Raising a lower bound with T1 and T2 operators, a few at a time: 4 electrons in 4 orbitals of the molecule SC1=CC1 with its C3–C4 bond stretched to 1.90 Å

The molecule C₃H₄S (SMILES SC1=CC1, with its heavy atoms numbered from the left), with its C3–C4 bond stretched from 1.51 to 1.90 Å. Bond lengths in Å: C2–C4 1.48. We keep 4 electrons in 4 localized RHF/6-31G orbitals, and freeze the other 34. Filled in the mean field: 1 = σ(C2–C4), 2 = p(C3) − p(C4). Empty: 3 = σ*(C3–C4), 4 = σ*(C2–C4).

Let a_p and b_p remove an up and a down electron from orbital p, and E_pq = a_p†a_q + b_p†b_q. Then H = Σ h_pq E_pq + ½ Σ (pq|rs) (E_pq E_rs − δ_qr E_ps) is defined by these rounded integrals, with h_pq = h_qp and (pq|rs) = (qp|rs) = (rs|pq). Any others are set to zero. That can drop small repulsion integrals, apart from their mean field, which we add to h. With that and the rounding, this H is only a model of the active space. Energies are in millihartree.
h11 = −2219, h22 = −1631, h33 = −1342, h44 = −1266, h12 = −158, h13 = 93, h14 = 62, h23 = 136, h24 = 20, h34 = −67
(11|11) = 677, (11|22) = 396, (11|33) = 412, (11|44) = 627, (22|22) = 454, (22|33) = 467, (22|44) = 401, (33|33) = 512, (33|44) = 422, (44|44) = 631
(12|12) = 28, (13|13) = 22, (14|14) = 148, (23|23) = 147, (24|24) = 17, (34|34) = 22
(11|13) = −51, (11|14) = 9, (11|23) = −75, (11|24) = 8, (11|34) = 3, (22|12) = 27, (22|13) = −8, (22|14) = −43, (22|24) = −21, (22|34) = 17, (33|12) = 30, (33|13) = −7, (33|14) = −47, (33|23) = 18, (33|24) = −20, (33|34) = 18, (44|12) = 8, (44|13) = −48, (44|14) = 6, (44|23) = −81, (44|24) = 4, (44|34) = 9
(12|13) = −14, (12|14) = 16, (12|23) = 26, (12|24) = −15, (12|34) = 11, (13|14) = −9, (13|23) = 13, (13|24) = 10, (13|34) = −12, (14|23) = 58, (14|24) = 5, (14|34) = −28, (23|24) = −3, (23|34) = −19, (24|34) = −15

E₀ is the lowest energy of this finite-basis H for N↑ = 2 up and N↓ = 2 down electrons. Write u_p = a_p†a_p and d_p = b_p†b_p for the occupations. ⟨H⟩ is linear in the moments, the expectation values of normal-ordered products, which make up the reduced density matrices (RDMs). As H is real, we can take the state to be real, so that a product and its adjoint have the same moment. We also average every state over exchanging up and down, so that ⟨d1⟩ = ⟨u1⟩ and so on. Minimizing ⟨H⟩ over all values of the moments that meet a chosen set of necessary conditions is a semidefinite program, and gives a lower bound (the variational 2-RDM method, or bootstrap).

The N-representability conditions that we impose are:
- Sum rules: ⟨(N↑ − 2)X⟩ = ⟨(N↓ − 2)X⟩ = 0, where X is 1, a_p†a_q or b_p†b_q.
- The square O†O has ⟨O†O⟩ ≥ 0 for every real combination O of the operators in a chosen basis, so that their moment matrix ⟨A†B⟩ is positive semidefinite. It has a block for each way of changing N↑ and N↓, up to exchanging them: a†a (with b†b and 1), a†b, aa, ba, a†a†, a†b†, a and a†. Complete blocks give the P (pair), Q (hole pair) and G (particle–hole) conditions.

For a cubic operator O, the three-body terms cancel in the anticommutator {O†, O} = O†O + OO†, which we take as its square. So ⟨{O†, O}⟩ ≥ 0 is one more condition on the same moments (Erdahl). Cubic operators in the basis get blocks of their own, with entries ⟨{A†, B}⟩. The blocks are a†aa (with b†ba) and b†aa, which if complete give the T2 condition, and aaa and baa, which give T1.

This H is small enough to diagonalize, so we do that first. To make a trial state, we take the main kets of the exact lowest state, and optimize and round their amplitudes. This trial state, which we don't normalize, gives an upper bound. In its kets, pq creates the singlet pair a_p†b_q† + a_q†b_p†, and pp creates a_p†b_p†.
ψ = 1000|11 22⟩ − 195|11 33⟩ − 75|22 44⟩ − 19|14 23⟩ + 17|33 44⟩ − 14|13 22⟩ + 13|12 34⟩ + 10|11 23⟩ − 10|22 33⟩ − 9|12 33⟩ − 8|11 24⟩ − 7|11 44⟩ + 7|22 34⟩ + 4|13 44⟩ + 3|24 33⟩
Its energy is U ≈ −5086.791, and its correlation energy, counted from its first ket, is 46. The orbitals hold 1.98, 1.92, 0.08 and 0.01 electrons, each rounded separately. By the gap we mean U minus the lower bound, and by a gain or loss a rise or fall of the lower bound. We also use E₀ to judge our progress and decide when to stop.

We start with every linear and quadratic operator in the basis. The bound is then −5088.405.

At each step we look for single operators or small groups that would rule out the current minimizer, and shortlist them, mainly by cheap estimates that use ψ. We try each candidate by solving again, and keep the one that raises the bound most per operator. Those that we show or work through are picked afterwards: the winner, and a sample that favours large gains and violations. Choices are made before rounding, and ties or very near ties are broken arbitrarily. Gains, losses and computed bounds follow from the rounded gaps, so a very small gain or loss shows as zero. Moments, matrix entries, weights and other diagnostics are each rounded from unrounded values, so they can disagree in the last digits, or show as zero when small. Numbers are computed in floating point unless they are called proved. Proved bounds are rounded outwards, and the windows between them come from the printed numbers, as do percentages. By the minimizer we mean the optimal moments, taken near their analytic centre if they aren't unique.

Step 1. The gap is 1.614. We try 22 candidates, and show 4.
The off-diagonal moments that lower the minimizer's energy most, relative to ψ, are ⟨a1†b1†b4a4⟩ = −0.079 (−0.075 in ψ; coefficient 296 in ⟨H⟩, counting every term with this moment), ⟨a1†b2†b3a4⟩ = −0.035 (−0.031 in ψ; coefficient 232 in ⟨H⟩) and ⟨a2†b2†b3a3⟩ = −0.1889 (−0.1872 in ψ; coefficient 294 in ⟨H⟩).
Gains from some candidates: b1†a2a1, b2†a4a2, b3†a4a1 and b3†a3a2 → 0.259; b2†a3a2 and b4†a4a3 → 0.061; b4a2a1 and b2a3a2 → 0.054; b2a3a1, b3a4a1, b3a3a2 and b1a4a3 → 0.259.
A larger group can help where its members can't. So when progress is slow, we may also add many of a block's operators at once, and repeatedly drop those that the certificate needs least. Of the groups along the way that are small enough for one step (never over 14) and keep over 15% of the gain that the pruning starts with, we take the one that gains most per operator. Blocks that are hardly violated or lack fewer than four operators are left out. A dash means that the operators added gain too little to be worth pruning, or that pruning left no such group. In block a†aa the pruning starts from only 64 of the missing operators.
block | lowest eigenvalue if complete | missing operators | gain from all | group left by pruning | its gain | per operator
a†aa | −0.0032 | 88 | 1.577 | a1†a3a2, u2a1, a3†a2a1, u3a1, u3a2, d1a1, b1†b4a1, b1†b2a2, b1†b2a3, b2†b3a1, b2†b4a1, b2†b3a3, d4a1, b4†b3a3 | 0.327 | 0.023
b†aa | −0.0020 | 24 | 1.477 | b1†a2a1, b1†a3a1, b1†a3a2, b1†a4a2, b1†a4a3, b2†a2a1, b2†a3a1, b2†a3a2, b3†a3a2, b3†a4a3, b4†a2a1, b4†a3a1 | 1.105 | 0.092
baa | −0.0020 | 24 | 1.477 | b1a2a1, b3a2a1, b1a3a1, b1a4a1, b2a4a1, b3a4a1, b1a4a2, b2a4a2, b4a4a2, b1a4a3, b2a4a3, b4a4a3 | 1.105 | 0.092
We keep b1a2a1, b3a2a1, b1a3a1, b1a4a1, b2a4a1, b3a4a1, b1a4a2, b2a4a2, b4a4a2, b1a4a3, b2a4a3 and b4a4a3.

The dual solution is a certificate: it writes ⟨H⟩ as the bound plus nonnegative terms, such as weighted squares. A term's slack is its value in ψ, so the slacks add up to the gap and show where the bound, or ψ, falls short. In a tight certificate, an operator's square can therefore have a large weight only if the operator nearly annihilates ψ. A certificate's split into squares isn't unique, so squares that we quote in different places can come from different splits. If a square averages to −v at the minimizer, forcing it up to zero should raise the bound by about kv²/2, where k is its stiffness. A new operator often gains more than that, since it allows other squares too. One extra solve gives the stiffness of every square: 1/k = gᵀ(∇²Φ)⁻¹g, where g is the gradient of that average with respect to the independent moments, and Φ = −μ Σ log det is the interior-point solver's barrier, summed over the blocks and scalar inequalities, at the central path's point with μ = gap/200.

Step 2. The gap is 0.509. We try 23 candidates, and show 8.
Slack in each block or other part of the certificate, leaving out any that rounds to zero: a†a 0.26, a†b 0.06, ba 0.05, a†b† 0.04, baa 0.10.
Terms with most slack, taking at most one from each block: the square of a2†a3 + b2†b3 + 0.73 a1†a4 + 0.73 b1†b4 + … with weight 158 has 0.16; the square of b1a4a3 − 0.66 b3a2a1 + 0.6 b1a4a2 + 0.42 b2a4a3 + … with weight 323 has 0.06; the square of a2†b3 − 0.36 a3†b3 + 0.34 a1†b1 + 0.33 a4†b4 + … with weight 134 has 0.05.
The minimizer has ⟨a2†b3†b4a3⟩ = 0.0013 (0.0005 in ψ; coefficient −76 in ⟨H⟩) and ⟨d1a1†a3⟩ = −0.0150 (−0.0133 in ψ; coefficient −204 in ⟨H⟩). For A = b2†a4a1, B = b3†a3a1 and C = b1†a3a1,
⟨{A†, A}⟩ = ⟨u2⟩ + ⟨u1u4⟩ − ⟨u1d2⟩ − ⟨u2d4⟩ = 0.00043
⟨{A†, B}⟩ = −⟨a2†b3†b4a3⟩ = −0.00132, ⟨{B†, B}⟩ = ⟨u3⟩ + ⟨u1u3⟩ − ⟨u1d3⟩ − ⟨u3d3⟩ = 0.0023
⟨{A†, C}⟩ = −⟨a1†b4†b3a2⟩ = 0.0006, ⟨{B†, C}⟩ = ⟨a1†a3⟩ − ⟨d1a1†a3⟩ − ⟨d3a1†a3⟩ = 0.0001, ⟨{C†, C}⟩ = ⟨u1⟩ + ⟨u1u3⟩ − ⟨u1d1⟩ − ⟨u1d3⟩ = 0.002
So O = A + 0.5B − 0.2C has ⟨{O†, O}⟩ = −0.00050, against 0.00026 in ψ.
Adding b1†a3a1, b2†a4a1 and b3†a3a1 would give the enlarged matrix the lowest eigenvalue −0.00039, whose eigenvector's square has stiffness 210000, which suggests a gain of 0.016. They gain 0.016, though none of them helps alone.
Other candidates:
add | lowest eigenvector of the enlarged matrix | eigenvalue −v | eigenvector's square in ψ | k | kv²/2 | gain
b4a3a1 | 0.7 b4a3a1 − 0.6 b3a2a1 + 0.4 b3a4a1 − 0.2 b1a4a1 + … | −0.00081 | 0.000064 | 140000 | 0.046 | 0.049
b4a4a1 | 0.7 b4a4a1 + 0.4 b1a4a2 + 0.3 b2a4a3 + 0.3 b2a4a1 + … | −0.00034 | 0.000047 | 530000 | 0.031 | 0.049
b1a3a2 | 0.7 b1a3a2 − 0.4 b1a4a1 − 0.4 b1a4a3 − 0.3 b1a4a2 + … | −0.00071 | 0.000068 | 250000 | 0.063 | 0.090
b2a3a2, b4a3a2, b3a4a2 | 0.6 b2a3a2 − 0.4 b3a4a2 − 0.4 b4a3a2 − 0.4 b2a4a1 + … | −0.0011 | 0.00008 | 270000 | 0.16 | 0.152
b4a3a2 | 0.7 b4a3a2 − 0.5 b2a4a3 − 0.4 b1a4a2 + 0.2 b2a4a1 + … | −0.00041 | 0.000018 | 79000 | 0.007 | 0.028
b3a4a2 | 0.6 b2a4a1 + 0.4 b3a4a1 − 0.4 b1a4a2 + 0.4 b3a4a2 + … | −0.00025 | 0.000010 | 640000 | 0.020 | 0.036
b3a4a3 | 0.7 b3a2a1 − 0.4 b1a4a1 + 0.4 b2a4a2 + 0.07 b3a4a3 + … | −0.00043 | 0.00022 | 610000 | 0.056 | 0.094
We keep b3a4a3, which takes three electrons from σ*(C3–C4) and σ*(C2–C4). To see why b2a4a2 and b3a4a3 go together, note that (b2a4a2)†|11 33⟩ = (b3a4a3)†|11 22⟩. These kets have amplitudes −195 and 1000 in ψ, so they cancel in the adjoint of b2a4a2 + 0.2 b3a4a3. Its square averages to 0.0050 in ψ, against 0.042 for b2a4a2 alone.

Step 3. The gap is 0.415. We try 23 candidates, and show 9.
The minimizer has ⟨u3⟩ = 0.0392 (0.0386 in ψ) and ⟨a1†a4†a3a2⟩ = 0.00000 (−0.00033 in ψ; coefficient 4 in ⟨H⟩). For A = b2a4a1, B = b2a3a2, C = b1a4a3 and D = b1a3a1,
⟨{A†, A}⟩ = 1 − ⟨u1⟩ − ⟨u2⟩ − ⟨u4⟩ + ⟨u1u4⟩ + ⟨u1d2⟩ + ⟨u2d4⟩ = 0.00045
⟨{A†, B}⟩ = ⟨a1†a4†a3a2⟩ = 0.00000, ⟨{B†, B}⟩ = 1 − 2⟨u2⟩ − ⟨u3⟩ + ⟨u2u3⟩ + ⟨u2d2⟩ + ⟨u2d3⟩ = 0.00037
⟨{A†, C}⟩ = ⟨a1†b2†b1a3⟩ = 0.00016, ⟨{B†, C}⟩ = −⟨a1†b4†b2a2⟩ = −0.00031, ⟨{C†, C}⟩ = 1 − ⟨u1⟩ − ⟨u3⟩ − ⟨u4⟩ + ⟨u1d3⟩ + ⟨u1d4⟩ + ⟨u3u4⟩ = 0.0010
⟨{A†, D}⟩ = ⟨a1†b3†b4a2⟩ = −0.00369, ⟨{B†, D}⟩ = ⟨a1†b1†b2a2⟩ = 0.00259, ⟨{C†, D}⟩ = ⟨a1†a4⟩ − ⟨d1a1†a4⟩ − ⟨u3a1†a4⟩ = −0.0004, ⟨{D†, D}⟩ = 1 − 2⟨u1⟩ − ⟨u3⟩ + ⟨u1u3⟩ + ⟨u1d1⟩ + ⟨u1d3⟩ = 0.041
So O = A − B − 0.4C + 0.15D has ⟨{O†, O}⟩ = −0.00031, against 0.00079 in ψ.
Adding b2a3a2 would give eigenvalue −0.00030 and stiffness 340000, so we expect 0.015. It gains 0.018.
Other candidates:
add | eigenvector | −v | in ψ | k | kv²/2 | gain
b1†a2a1, b1†a4a1, b2†a4a1 | 0.7 b1†a4a1 − 0.6 b1†a2a1 − 0.4 b2†a4a1 | −0.00045 | 0.00013 | 190000 | 0.019 | 0.015
b2†a4a1, b3†a3a1, b4†a3a2 | 0.8 b2†a4a1 + 0.5 b3†a3a1 − 0.4 b4†a3a2 | −0.00039 | 0.00016 | 270000 | 0.021 | 0.018
b2a2a1 | 0.7 b2a4a1 − 0.5 b3a2a1 − 0.3 b1a4a3 + 0.016 b2a2a1 + … | −0.00017 | 0.000036 | 1500000 | 0.022 | 0.028
b2a3a1 | 0.6 b2a3a1 − 0.6 b3a4a1 + 0.3 b2a4a2 + 0.2 b3a2a1 + … | −0.00080 | 0.000086 | 140000 | 0.045 | 0.054
b4a3a1 | 0.7 b4a3a1 − 0.6 b3a2a1 + 0.4 b3a4a1 − 0.1 b2a4a2 + … | −0.00084 | 0.000055 | 160000 | 0.056 | 0.048
b4a4a1 | 0.8 b4a4a1 + 0.4 b2a4a1 + 0.3 b2a4a3 − 0.3 b3a2a1 + … | −0.00037 | 0.000087 | 640000 | 0.044 | 0.076
b1a3a2 | 0.8 b1a3a2 − 0.4 b1a4a3 − 0.4 b1a4a1 − 0.3 b1a4a2 + … | −0.00079 | 0.000018 | 240000 | 0.075 | 0.089
b2a3a2, b4a3a2, b3a4a2 | 0.6 b2a3a2 − 0.4 b3a4a2 − 0.4 b4a3a2 − 0.3 b2a4a1 + … | −0.0011 | 0.00006 | 290000 | 0.18 | 0.141
We keep b1a3a2, which takes three electrons from σ(C2–C4), p(C3) − p(C4) and σ*(C3–C4). Since b1a3a2 takes an electron from the nearly empty σ*(C3–C4), and its adjoint puts an electron into the nearly full σ(C2–C4), both nearly annihilate ψ, and its square averages to only 0.0006 there. The new certificate has b1a3a2 in the square of b1a3a2 − 0.24 b1a4a2 + 0.17 b2a4a2 + 0.04 b2a4a3 + …, with weight 278, and its cross terms with b1a3a2 supply −23 of the coefficient −60 of ⟨a1†b2†b4a2⟩ in ⟨H⟩.

Step 4. The gap is 0.326. We try 22 candidates, and show 7.
Slack by part: a†a 0.170, a†b 0.056, ba 0.029, a†b† 0.019, baa 0.052.
Terms with most slack: the square of a2†a3 + b2†b3 + 0.81 a1†a4 + 0.81 b1†b4 + … with weight 149 has 0.14; the square of a1†b4 − 0.62 a2†b3 − 0.32 a1†b3 − 0.3 a1†b1 + … with weight 215 has 0.05; the square of b1a4a3 − 0.8 b3a2a1 + 0.75 b1a4a2 + 0.5 b2a4a3 + … with weight 229 has 0.031.
The minimizer has ⟨a2†b3†b4a3⟩ = 0.0013 (0.0005 in ψ; coefficient −76 in ⟨H⟩) and ⟨u3d3⟩ = 0.03713 (0.03682 in ψ). For A = b3†a3a2, B = b1†a2a1 and C = b2†a4a2,
⟨{A†, A}⟩ = ⟨u3⟩ + ⟨u2u3⟩ − ⟨u2d3⟩ − ⟨u3d3⟩ = 0.00069
⟨{A†, B}⟩ = ⟨a1†b3†b1a3⟩ = −0.00032, ⟨{B†, B}⟩ = ⟨u1⟩ + ⟨u1u2⟩ − ⟨u1d1⟩ − ⟨u1d2⟩ = 0.0010
⟨{A†, C}⟩ = −⟨a2†b3†b4a3⟩ = −0.00126, ⟨{B†, C}⟩ = ⟨a1†b2†b1a4⟩ = −0.00068, ⟨{C†, C}⟩ = ⟨u2⟩ + ⟨u2u4⟩ − ⟨u2d2⟩ − ⟨u2d4⟩ = 0.0023
So O = A + 0.6B + 0.6C has ⟨{O†, O}⟩ = −0.00051, against 0.00028 in ψ.
Adding b1†a2a1, b2†a4a2 and b3†a3a2 would give eigenvalue −0.00031 and stiffness 250000, so we expect 0.012. They gain 0.010, though none of them helps alone.
Other candidates:
add | eigenvector | −v | in ψ | k | kv²/2 | gain
b2†a4a1, b3†a3a1, b3†a4a2 | 0.8 b2†a4a1 + 0.6 b3†a3a1 + 0.08 b3†a4a2 | −0.00029 | 0.00032 | 180000 | 0.008 | 0.007
b3†a4a3, b4†a3a1, b4†a4a2 | 0.8 b4†a4a2 + 0.6 b3†a4a3 + 0.1 b4†a3a1 | −0.00024 | 0.00035 | 180000 | 0.005 | 0.005
b2a3a1 | 0.7 b2a3a1 − 0.6 b3a4a1 + 0.3 b2a4a2 − 0.1 b1a4a1 + … | −0.00059 | 0.000073 | 160000 | 0.028 | 0.029
b3a3a1 | 0.6 b2a4a3 − 0.5 b2a4a1 + 0.4 b3a2a1 + 0.1 b3a3a1 + … | −0.00020 | 0.000028 | 580000 | 0.012 | 0.036
b4a3a1 | 0.7 b4a3a1 − 0.6 b3a2a1 − 0.3 b2a4a1 + 0.2 b3a4a1 + … | −0.00071 | 0.000013 | 210000 | 0.053 | 0.049
b4a4a1 | 0.7 b4a4a1 + 0.4 b1a4a2 − 0.4 b3a2a1 + 0.3 b2a4a3 + … | −0.00026 | 0.000028 | 520000 | 0.018 | 0.027
We keep b4a3a1, which takes three electrons from σ(C2–C4), σ*(C3–C4) and σ*(C2–C4). Since b4a3a1 takes an electron from the nearly empty σ*(C2–C4), and its adjoint puts an electron into the nearly full σ(C2–C4), both nearly annihilate ψ, and its square averages to only 0.0020 there. The new certificate has b4a3a1 in the square of b2a4a1 − 0.95 b1a4a2 + 0.87 b3a2a1 − 0.28 b4a3a1 + …, with weight 136, and its cross terms with b4a3a1 supply −67 of the coefficient −76 of ⟨a2†b3†b4a3⟩ in ⟨H⟩.

Step 5. The gap is 0.277. We try 20 candidates, and show 9.
The minimizer has ⟨u3⟩ = 0.0391 (0.0386 in ψ) and ⟨u4⟩ = 0.00759 (0.00732 in ψ). For A = b4a3a2, B = b2a4a3 and C = b1a4a2,
⟨{A†, A}⟩ = 1 − ⟨u2⟩ − ⟨u3⟩ − ⟨u4⟩ + ⟨u2u3⟩ + ⟨u2d4⟩ + ⟨u3d4⟩ = 0.00048
⟨{A†, B}⟩ = −⟨a2†b4†b2a4⟩ = 0.00059, ⟨{B†, B}⟩ = 1 − ⟨u2⟩ − ⟨u3⟩ − ⟨u4⟩ + ⟨u2d3⟩ + ⟨u2d4⟩ + ⟨u3u4⟩ = 0.00088
⟨{A†, C}⟩ = ⟨a1†b4†b3a4⟩ = 0.00035, ⟨{B†, C}⟩ = ⟨a1†b2†b3a2⟩ = −0.00048, ⟨{C†, C}⟩ = 1 − ⟨u1⟩ − ⟨u2⟩ − ⟨u4⟩ + ⟨u1d2⟩ + ⟨u1d4⟩ + ⟨u2u4⟩ = 0.0022
So O = A − 0.8B − 0.3C has ⟨{O†, O}⟩ = −0.00014, against 0.00012 in ψ.
Adding b4a3a2 would give eigenvalue −0.00023 and stiffness 100000, so we expect 0.003. It gains 0.015.
Other candidates:
add | eigenvector | −v | in ψ | k | kv²/2 | gain
b2†a2a1, b2†a3a2, b4†a4a3 | 0.8 b2†a3a2 + 0.5 b4†a4a3 + 0.3 b2†a2a1 | −0.000032 | 0.000054 | 82000 | <0.001 | 0.000
b2†a3a2, b3†a4a2, b4†a4a3 | 0.8 b2†a3a2 + 0.6 b4†a4a3 + 0.06 b3†a4a2 | −0.00012 | 0.000053 | 64000 | <0.001 | 0.001
b2a3a1 | 0.6 b2a3a1 + 0.5 b3a2a1 + 0.4 b2a4a2 + 0.4 b1a4a1 + … | −0.00015 | 0.000057 | 420000 | 0.005 | 0.010
b2a3a1, b3a3a1 | 0.5 b2a3a1 + 0.5 b3a2a1 + 0.4 b2a4a3 + 0.3 b2a4a2 + … | −0.00032 | 0.000006 | 490000 | 0.025 | 0.090
b2a3a1, b3a3a1, b4a4a1 | 0.5 b2a3a1 + 0.5 b3a2a1 − 0.4 b4a4a1 + 0.4 b2a4a2 + … | −0.00041 | 0.000008 | 450000 | 0.038 | 0.117
b3a3a1 | 0.6 b2a4a1 − 0.6 b2a4a3 − 0.4 b3a2a1 − 0.1 b3a3a1 + … | −0.00019 | 0.000024 | 610000 | 0.011 | 0.029
b4a4a1 | 0.6 b4a4a1 − 0.5 b3a2a1 + 0.4 b2a4a3 + 0.3 b1a4a1 + … | −0.00016 | 0.000022 | 1100000 | 0.014 | 0.021
b3a3a2 | 0.7 b3a3a2 − 0.5 b1a4a2 + 0.3 b4a3a1 − 0.3 b3a2a1 + … | −0.00024 | 0.000023 | 340000 | 0.010 | 0.023
We keep b2a3a1 and b3a3a1.

Step 6. The gap is 0.187. We try 17 candidates, and show 7.
Slack by part: a†a 0.106, a†b 0.001, ba 0.034, a†b† 0.022, baa 0.024.
For A = b2†a3a2, B = b4†a4a3 and C = b3†a3a1,
⟨{A†, A}⟩ = ⟨u2⟩ + ⟨u2u3⟩ − ⟨u2d2⟩ − ⟨u2d3⟩ = 0.000487
⟨{A†, B}⟩ = ⟨a2†b4†b2a4⟩ = −0.000515, ⟨{B†, B}⟩ = ⟨u4⟩ + ⟨u3u4⟩ − ⟨u3d4⟩ − ⟨u4d4⟩ = 0.00083
⟨{A†, C}⟩ = −⟨a1†b2†b3a2⟩ = 0.00045, ⟨{B†, C}⟩ = ⟨a1†b4†b3a4⟩ = 0.00035, ⟨{C†, C}⟩ = ⟨u3⟩ + ⟨u1u3⟩ − ⟨u1d3⟩ − ⟨u3d3⟩ = 0.00216
So O = A + 0.7B − 0.3C has ⟨{O†, O}⟩ = −0.000050, against 0.000073 in ψ.
Adding b2†a3a2, b3†a3a1 and b4†a4a3 would give eigenvalue −0.000032 and stiffness 240000, so we expect less than 0.001. They gain 0.000.
Other candidates:
add | eigenvector | −v | in ψ | k | kv²/2 | gain
b2†a3a2, b3†a3a1, b4†a3a2 | 0.7 b4†a3a2 + 0.6 b2†a3a2 − 0.3 b3†a3a1 | −0.000051 | 0.000081 | 680000 | 0.001 | 0.000
b4a2a1 | 0.7 b4a2a1 + 0.6 b2a4a1 − 0.3 b3a2a1 + 0.2 b1a4a1 + … | −0.00010 | 0.000010 | 300000 | 0.002 | 0.011
b4a4a1 | 0.7 b4a4a1 − 0.4 b2a3a1 − 0.4 b3a2a1 + 0.4 b2a4a1 + … | −0.00026 | 0.000007 | 470000 | 0.016 | 0.027
b2a3a2 | 0.7 b2a3a2 + 0.4 b2a4a3 + 0.4 b1a4a3 − 0.3 b4a3a1 + … | −0.00018 | 0.000028 | 470000 | 0.008 | 0.023
b2a3a2, b4a3a2 | 0.6 b2a3a2 − 0.5 b4a3a2 + 0.5 b2a4a3 + 0.2 b1a4a3 + … | −0.00029 | 0.000007 | 510000 | 0.021 | 0.035
b3a3a2 | 0.7 b3a3a2 − 0.7 b1a4a2 − 0.1 b1a3a1 + 0.1 b2a3a1 + … | −0.00018 | 0.000008 | 460000 | 0.007 | 0.009
We keep b4a4a1, which takes three electrons from σ(C2–C4) and σ*(C2–C4). Note that (b4a4a1)†|13 22⟩ = −(b4a4a3)†|11 22⟩. These kets have amplitudes −14 and 1000 in ψ, so they cancel in the adjoint of b4a4a1 − 0.014 b4a4a3. Its square averages to 0.00024 in ψ, against 0.00042 for b4a4a1 alone. The new certificate has b4a4a1 in the square of b4a4a1 + 0.89 b1a4a3 + 0.64 b2a4a3 − 0.11 b2a4a2 + …, with weight 249, and its cross terms with b4a4a1 supply −53 of the coefficient −60 of ⟨a1†b4†b2a2⟩ in ⟨H⟩.

Step 7. The gap is 0.160. We try 15 candidates, and show 7.
The minimizer has ⟨a2†b4†b2a4⟩ = −0.00060 (−0.00040 in ψ; coefficient 34 in ⟨H⟩). For A = b2†a3a2, B = b4†a4a3 and C = b3†a4a2,
⟨{A†, A}⟩ = ⟨u2⟩ + ⟨u2u3⟩ − ⟨u2d2⟩ − ⟨u2d3⟩ = 0.00048
⟨{A†, B}⟩ = ⟨a2†b4†b2a4⟩ = −0.00060, ⟨{B†, B}⟩ = ⟨u4⟩ + ⟨u3u4⟩ − ⟨u3d4⟩ − ⟨u4d4⟩ = 0.00083
⟨{A†, C}⟩ = −⟨a2†b4†b3a3⟩ = −0.00169, ⟨{B†, C}⟩ = −⟨a2†b4†b3a3⟩ = −0.0017, ⟨{C†, C}⟩ = ⟨u3⟩ + ⟨u2u4⟩ − ⟨u2d3⟩ − ⟨u3d4⟩ = 0.042
So O = A + 0.8B + 0.1C has ⟨{O†, O}⟩ = −0.00014, against 0.00012 in ψ.
Adding b2†a3a2, b3†a4a2 and b4†a4a3 would give eigenvalue −0.00011 and stiffness 430000, so we expect 0.003. They gain 0.002, though none of them helps alone.
Other candidates:
add | eigenvector | −v | in ψ | k | kv²/2 | gain
b1†a3a1, b2†a2a1, b4†a4a1 | 0.8 b4†a4a1 − 0.6 b2†a2a1 + 0.2 b1†a3a1 | −0.00011 | 0.000064 | 510000 | 0.003 | 0.002
b2†a2a1, b2†a3a2, b4†a4a3 | 0.8 b2†a3a2 + 0.5 b4†a4a3 + 0.3 b2†a2a1 | −0.00010 | 0.000038 | 600000 | 0.003 | 0.003
b2†a3a2, b4†a4a1, b4†a4a3 | 0.7 b2†a3a2 + 0.6 b4†a4a3 + 0.4 b4†a4a1 | −0.000071 | 0.000071 | 580000 | 0.001 | 0.002
b4a3a2 | 0.7 b4a3a2 − 0.7 b2a4a3 − 0.1 b1a4a3 − 0.06 b3a2a1 + … | −0.00020 | 0.000004 | 500000 | 0.010 | 0.011
b4a2a1 | 0.7 b4a2a1 + 0.7 b2a4a1 − 0.1 b3a2a1 + 0.09 b1a4a1 + … | −0.00018 | 0.000007 | 460000 | 0.007 | 0.011
b2a3a2 | 0.7 b2a3a2 − 0.5 b2a3a1 + 0.2 b3a2a1 + 0.2 b2a4a1 + … | −0.000035 | 0.0000042 | 3800000 | 0.002 | 0.009
We keep b4a3a2, which takes three electrons from p(C3) − p(C4), σ*(C3–C4) and σ*(C2–C4).

Step 8. The gap is 0.149. We try 6 candidates, and show 4.
Terms with most slack: the square of a1†a4 + b1†b4 + 0.34 a2†a3 + 0.34 b2†b3 + … with weight 347 has 0.081.
add | eigenvector | −v | in ψ | k | kv²/2 | gain
b1†a3a1, b2†a3a2, b4†a4a3 | 0.6 b4†a4a3 − 0.6 b2†a3a2 − 0.6 b1†a3a1 | −0.000022 | 0.0000001 | 8800000 | 0.002 | 0.003
b2a2a1 | 0.6 b2a4a1 + 0.5 b2a4a3 − 0.3 b3a4a1 + 0.03 b2a2a1 + … | −0.000045 | 0.0000030 | 2500000 | 0.003 | 0.004
b4a2a1 | 0.7 b4a2a1 − 0.7 b2a4a1 + 0.1 b1a4a2 + 0.1 b1a4a1 + … | −0.000030 | 0.0000028 | 5200000 | 0.002 | 0.004
b3a3a2 | 0.7 b3a3a2 − 0.6 b1a4a2 + 0.2 b3a2a1 + 0.2 b2a3a1 + … | −0.000070 | 0.0000088 | 770000 | 0.002 | 0.007
We keep b3a3a2, which takes three electrons from p(C3) − p(C4) and σ*(C3–C4).

Step 9. The gap is 0.142. We try 5 candidates.
add | eigenvector | −v | in ψ | k | kv²/2 | gain
b1†a3a1, b2†a3a2, b4†a4a3 | 0.6 b4†a4a3 − 0.6 b1†a3a1 − 0.6 b2†a3a2 | −0.0000068 | <0.0000001 | 13000000 | <0.001 | 0.001
b4a2a1 | 0.7 b4a2a1 − 0.6 b2a4a1 − 0.3 b3a2a1 + 0.2 b1a4a1 + … | −0.000013 | 0.0000050 | 9500000 | 0.001 | 0.002
b2a2a1 | 0.7 b2a4a3 + 0.4 b4a4a1 − 0.3 b1a4a1 + 0.024 b2a2a1 + … | −0.0000069 | 0.0000036 | 15000000 | <0.001 | 0.002
b2a3a2 | 0.7 b2a3a2 − 0.5 b4a3a1 + 0.4 b1a4a3 − 0.2 b2a3a1 + … | −0.000025 | 0.0000062 | 1600000 | 0.001 | 0.001
b3a4a2 | 0.5 b4a3a2 − 0.5 b3a4a2 + 0.4 b2a4a3 − 0.3 b3a4a1 + … | −0.0000058 | 0.0000030 | 9700000 | <0.001 | 0.001
We keep b4a2a1, which takes three electrons from σ(C2–C4), p(C3) − p(C4) and σ*(C2–C4). The new certificate has b4a2a1 in the square of b2a4a1 − 0.85 b4a2a1 + 0.67 b3a2a1 − 0.45 b4a3a2 + …, with weight 150, and its cross terms with b4a2a1 supply 115 of the coefficient 372 of ⟨a1†a3⟩ in ⟨H⟩.

At step 9 we also tried adding many operators at once and pruning them, but got no better small group. With 21 operators added, the bound is −5086.931 and the gap is 0.140. We stop here, after trying two more steps and undoing them, because they gain little per operator. The first one's best candidate, b2a2a1, would gain only 0.002. Adding many operators at once and pruning them gives no better small group.

To judge what completing one block would gain, we can add up kv²/2 over the negative eigenvectors that it would have at the last minimizer:
block | lowest eigenvalue | Σ kv²/2 | gain
a†aa | −0.00032 | 0.040 | 0.104
b†aa | −0.000021 | 0.001 | 0.003
aaa | 0 | 0 | 0.000
baa | −0.000021 | 0.001 | 0.003
Completing every cubic block would leave a gap of 0.036.

To see which of the first 8 choices still matter, we take each out of the final basis in turn:
operators | gain when added | loss if removed now
b1a2a1, b3a2a1, b1a3a1, b1a4a1, b2a4a1, b3a4a1, b1a4a2, b2a4a2, b4a4a2, b1a4a3, b2a4a3, b4a4a3 | 1.105 | 1.114
b3a4a3 | 0.094 | 0.013
b1a3a2 | 0.089 | 0.004
b4a3a1 | 0.049 | 0.008
b2a3a1, b3a3a1 | 0.090 | 0.057
b4a4a1 | 0.027 | 0.021
b4a3a2 | 0.011 | 0.004
b3a3a2 | 0.007 | 0.005

Call an orbital full if it holds over 1.5 electrons in ψ, empty if under 0.5, and otherwise half-full. This is what the bound loses when a whole class of operators is taken out of the basis, leaving aside the constant and any linear operators:
takes electrons from | puts them into | operators | loss
full, full, full | – | 1 | 0.013
empty, full, full | – | 9 | 0.411
empty, empty, full | – | 9 | 0.402
empty, empty, empty | – | 2 | 0.066

The sum-of-squares certificate for the conditions that we chose, rounded to rational numbers and verified in exact arithmetic, proves E₀ ≥ −5086.931. These are some of its main squares:
weight | operator | slack
421 | a2†b2† + 0.19 a3†b3† + 0.11 a1†b2† + 0.11 a2†b1† + … | 0.010
342 | b1†b4 + 0.9 a1†a4 + 0.36 b2†b3 + 0.31 a2†a3 + … | 0.074
469 | b4a3a1 + 0.67 b2a4a3 + 0.39 b1a4a3 − 0.17 b4a3a2 + … | 0.002
399 | b4a4a1 + 0.5 b2a4a3 − 0.28 b3a4a1 + 0.24 b1a4a3 + … | 0.003
322 | b1a4a2 + 0.46 b3a2a1 + 0.39 b2a4a1 − 0.29 b1a4a1 + … | 0.007
275 | b1a3a2 − 0.5 b3a2a1 − 0.45 b2a3a1 + 0.3 b1a4a1 + … | 0.002
Note that a2†b2†|11 33⟩ = a3†b3†|11 22⟩. These kets have amplitudes −195 and 1000 in ψ, so they cancel in a2†b2† + 0.2 a3†b3†. Its square averages to 0.00011 in ψ, against 0.037 for a2†b2† alone.

With the trial state, we have proved −5086.931 ≤ E₀ ≤ −5086.791, a window of 0.140, or 0.30% of ψ's correlation energy. Our earlier diagonalization gave E₀ ≈ −5086.820, so the lower bound is off by 0.111 and the upper by 0.029.